Temple's bound for HeH₅⁶⁺ as a pentagonal pyramid

Nuclei 1–5 (charge 1) are at height z = 0, 1.7 from the z axis, at azimuths 0°, 72°, …, 288°; nucleus 6 (charge 2) is at (0,0,2.4). They are held fixed. An electron in ℝ³, at distances r₁, …, r₆ from them, has H = −½Δ − 1/r₁ − … − 1/r₅ − 2/r₆ in atomic units. We enclose its ground energy E from a trial function's mean ⟨H⟩ and variance σ².

Bounds are rounded outwards (lower ones down, upper ones up), and gaps come from the printed numbers. Each basis's ⟨H⟩ and Eckart's numerator are rounded up, and ρ and Eckart's denominator down.

The point group C₅v makes the sites within {1–5} equivalent. The distances, which the sums use unrounded, are
site | to 1 | to 2 | to 3 | to 4 | to 5 | to 6 | others' charge/distance, summed | ⟨H⟩ in its 1s orbital
1 | 0 | 1.998 | 3.23 | 3.23 | 1.998 | 2.94 | 2.30 | −2.73
6 | 2.94 | 2.94 | 2.94 | 2.94 | 2.94 | 0 | 1.70 | −3.70

The ground state has no node, so the group leaves it unchanged, and all trial functions below are invariant too. If ρ is at most the next level of that symmetry, then ⟨(H−E)(H−ρ)⟩ ≥ 0, so E ≥ ⟨H⟩ − σ²/(ρ − ⟨H⟩) once ⟨H⟩ < ρ. Birman–Schwinger with N Sturmian shells on each of the 6 sites and a bounded tail certifies these floors under the first three such levels:
N | lowest | second | third | time
2 | −6.73 | −4.59 | −3.61 | 40 ms
4 | −4.53 | −3.29 | −2.44 | 30 ms
6 | −3.98 | −3.21 | −2.24 | 40 ms
8 | −3.85 | −3.18 | −2.19 | 0.1 s
12 | −3.78 | −3.17 | −2.17 | 0.5 s
18 | −3.757 | −3.160 | −2.154 | 6.2 s
So take ρ = −3.16.

As a first trial function u, add up
2e^(−0.3r₆²) + 10e^(−1.5r₆²) + 9e^(−10r₆²).
With T = −½Δ and V = T − H, normalized u has ⟨T⟩ = 1.807, ⟨V⟩ = 5.478, ‖Tu‖² = 12.53, 2⟨Tu,Vu⟩ = 38.61 and ⟨V²⟩ = 43.26. So ⟨H⟩ is in [−3.671, −3.670] and σ² = ‖Hu‖² − ⟨H⟩² ≈ 12.53 − 38.61 + 43.26 − 13.47, from unrounded integrals, is at most 3.72, which gives E ≥ −3.671 − 3.72/0.51 ≥ −11.0.

Now give each site Gaussians with exponents 0.08×2.5ʲ, j = 0–31 for s, 1–10 for p, 1–6 for d and 2–4 for f, and keep their combinations of that symmetry; the interval integrals take 15 s. Temple uses the Ritz vector, and Lehmann's bound is Temple's maximized over the basis, which grows in j or in angular momentum, whichever gives the smaller σ². The split is the percentage of σ² within 0.06 of a site, from 0.06 to 0.6, and beyond 0.6 (uncertified).
basis | size | ⟨H⟩ | σ² ≤ | split | Temple | Lehmann | its gap/(−E)
s, j≤3 | 8 | −3.505 | 3.60 | 35/54/11 | −13.94 | −11.04 | 201%
s, j≤6 | 14 | −3.704 | 3.06 | 84/14/2 | −9.33 | −7.37 | 98%
s, j≤10 | 22 | −3.711 | 0.675 | 90/2/8 | −4.94 | −4.79 | 29%
s, j≤15 | 32 | −3.711 | 0.131 | 50/6/44 | −3.95 | −3.93 | 5.8%
sp, j≤15 | 62 | −3.743 | 0.0684 | 89/1/10 | −3.87 | −3.85 | 2.9%
sp, j≤20 | 72 | −3.7433 | 0.0140 | 45/4/51 | −3.768 | −3.763 | 0.53%
spd, j≤20 | 96 | −3.7452 | 0.00667 | 91/1/8 | −3.757 | −3.756 | 0.29%
spd, j≤25 | 106 | −3.74523 | 0.00123 | 51/3/46 | −3.7474 | −3.7471 | 0.050%
spd, j≤31 | 118 | −3.745236 | 0.000646 | 8/5/87 | −3.74634 | −3.74602 | 0.021%
spdf, j≤31 | 133 | −3.745347 | 0.000106 | 42/12/46 | −3.74553 | −3.74551 | 0.0044%
In the last row Temple's bound is 0.000106/0.585 ≈ 0.00018 under ⟨H⟩, and beats the Sturmian floor −3.757.

Raising the top exponent from 7.3×10⁶ to 7.1×10⁸ divides σ² by 5.4 and lifts Temple's bound by 0.0096, while the unrounded ⟨H⟩ moves by less than 10⁻⁹. A missing cusp costs variance in proportion to (charge × ψ)² at the site. The best ψ has |ψ| = 0.047 at {1–5} and |ψ| = 1.5 at {6}, which, counting every site, predicts shares of <1% and 100%; within 0.06 of the sites, the row spd, j≤20 has <1% and 100%. In the row s, j≤6, Lehmann's vector cuts Temple's error, measured from −3.745347, 1.5-fold although only 75% of it is the wanted state; 18% is the last row's second Ritz state, at −3.16.

Leaving out some of the 133 functions moves the two unrounded bounds as follows:
left out | ⟨H⟩ rises by | Lehmann falls by
j>10 | 2.8×10⁻⁵ | 0.25
exponents up to 0.2 | 0.00017 | 0.00084
p | 0.0073 | 0.037
d | 0.0014 | 0.0038
f | 0.00011 | 0.00051
those on {1–5} | 0.0026 | 0.0019
those on {6} | 0.43 | 0.19

The second level's floor from N = 2, −4.59, is under E itself and can't serve as ρ. With ρ = −3.29 from N = 4, Temple's last gap would be 0.00023 in place of 0.00018. Lehmann's method with two levels under ρ = −2.16 gives E ≥ −3.74541. Its floor for the second level of this symmetry, with the second Ritz value, puts that level in [−3.15682, −3.15668], which is [0.58852, 0.58873] above E. By Eckart's inequality, at most (⟨H⟩ − E)/(ρ − E) ≤ 6.3×10⁻⁵/0.585 ≤ 0.00011 of the last Ritz vector's squared norm lies outside the true state. Altogether −3.74541 ≤ E ≤ −3.745347.